Anticommutation bounds for the Kitaev model in a field on a trivalent cage of 5 quadrilaterals, 2 pentagons and 2 hexagons

With Pauli matrices X, Y, Z on 14 sites, H is the sum of
−3XᵢXⱼ on i–j = 1–8, 2–3, 4–12, 5–13, 6–7, 9–14, 10–11
−2YᵢYⱼ on i–j = 1–2, 3–4, 5–6, 7–8, 9–10, 11–12, 13–14
−ZᵢZⱼ on i–j = 1–10, 2–7, 3–11, 4–5, 6–14, 8–9, 12–13
−2Zᵢ on every site
Bound its lowest eigenvalue E₀.

Bounds, including those on the stars' eigenvalues, are rounded outwards (lower ones down, upper ones up). Percentages come from the printed bounds.

The 35 terms alone give E₀ ≥ −7×3 − 21×2 − 7×1 = −70. If strings P anticommute in pairs, (Σ cP)² = Σ c². Split H into such groups, and add up their minima:
  −3X₁X₈ − 2Y₇Y₈ − 2Z₈ ≥ −√17
  −3X₂X₃ − 2Y₁Y₂ − 2Z₂ ≥ −√17
  −3X₄X₁₂ − 2Y₃Y₄ − 2Z₄ ≥ −√17
  −3X₅X₁₃ − 2Y₁₃Y₁₄ − 2Z₁₃ ≥ −√17
  −3X₆X₇ − 2Y₅Y₆ − 2Z₆ ≥ −√17
  −3X₉X₁₄ − 2Y₉Y₁₀ − 2Z₉ ≥ −√17
  −3X₁₀X₁₁ − 2Y₁₁Y₁₂ − 2Z₁₁ ≥ −√17
  the 14 terms left, one by one, ≥ −21
So E₀ ≥ −7×√17 − 7×1 − 7×2 ≥ −49.862.

Halving some terms between two groups does better:
  −1.5X₁X₈ − Y₁Y₂ − 2Z₁ ≥ −√7.25
  −1.5X₁X₈ − Y₇Y₈ − 2Z₈ ≥ −√7.25
  −1.5X₂X₃ − Y₁Y₂ − 2Z₂ ≥ −√7.25
  −1.5X₂X₃ − Y₃Y₄ − 2Z₃ ≥ −√7.25
  −1.5X₄X₁₂ − Y₃Y₄ − 2Z₄ ≥ −√7.25
  −1.5X₄X₁₂ − Y₁₁Y₁₂ − 2Z₁₂ ≥ −√7.25
  −1.5X₅X₁₃ − Y₅Y₆ − 2Z₅ ≥ −√7.25
  −1.5X₅X₁₃ − Y₁₃Y₁₄ − 2Z₁₃ ≥ −√7.25
  −1.5X₆X₇ − Y₅Y₆ − 2Z₆ ≥ −√7.25
  −1.5X₆X₇ − Y₇Y₈ − 2Z₇ ≥ −√7.25
  −1.5X₉X₁₄ − Y₉Y₁₀ − 2Z₉ ≥ −√7.25
  −1.5X₉X₁₄ − Y₁₃Y₁₄ − 2Z₁₄ ≥ −√7.25
  −1.5X₁₀X₁₁ − Y₉Y₁₀ − 2Z₁₀ ≥ −√7.25
  −1.5X₁₀X₁₁ − Y₁₁Y₁₂ − 2Z₁₁ ≥ −√7.25
  the 7 terms left, one by one, ≥ −7
So E₀ ≥ −14×√7.25 − 7×1 ≥ −44.697.

Or split H into stars, each with the field on a site and half of each of its bonds. Their lowest eigenvalues are at least −3.083 for {1…14}, so E₀ ≥ −43.162.

From above, take a stabilizer state with Z₁ = Z₂ = Z₃ = Z₄ = Z₅ = Z₆ = Z₇ = Z₈ = Z₉ = Z₁₀ = Z₁₁ = Z₁₂ = Z₁₃ = Z₁₄ = +1. Then Z₁Z₁₀ = Z₁·Z₁₀ = +1, Z₂Z₇ = Z₂·Z₇ = +1, Z₃Z₁₁ = Z₃·Z₁₁ = +1, Z₄Z₅ = Z₄·Z₅ = +1, Z₆Z₁₄ = Z₆·Z₁₄ = +1, Z₈Z₉ = Z₈·Z₉ = +1 and Z₁₂Z₁₃ = Z₁₂·Z₁₃ = +1. The other 14 terms average 0, as each anticommutes with one of these (X₁X₈ with Z₁, X₂X₃ with Z₂, X₄X₁₂ with Z₄, X₅X₁₃ with Z₅, X₆X₇ with Z₆, X₉X₁₄ with Z₉, X₁₀X₁₁ with Z₁₀, Y₁Y₂ with Z₁, …). So E₀ ≤ −14×2 − 7×1 = −35.

A Lanczos vector on 16,384 states certifies E₀ ≤ −41.97327. Relative to that upper bound, the groups are 6.5% off, the stars 2.8% and the stabilizer state 17%. A moment bound minimizes ⟨H⟩ requiring only ⟨O†O⟩ ≥ 0, for O in the span of 1 and:
  the 42 single Paulis (154 moments after symmetry): E₀ ≥ −45.456, 8.3% off
  the 35 terms, knowing only which anticommute (Lovász): E₀ ≥ −43.151, 2.8% off
  the terms, with their true products (283 moments): E₀ ≥ −42.310, 0.80% off
  + all strings on a site or bond (2668 moments, 7 s): E₀ ≥ −42.003, 0.071% off
  + products of touching terms (3606 moments, 15 s): E₀ ≥ −41.986, 0.030% off

Uncertified means of each type of term:
term | Lovász | last relaxation | a ground state
XX | 0.487 | 0.434 | 0.432
YY | 0.324 | 0.273 | 0.271
ZZ | 0.811 | 0.739 | 0.738
Z | 0.811 | 0.853 | 0.855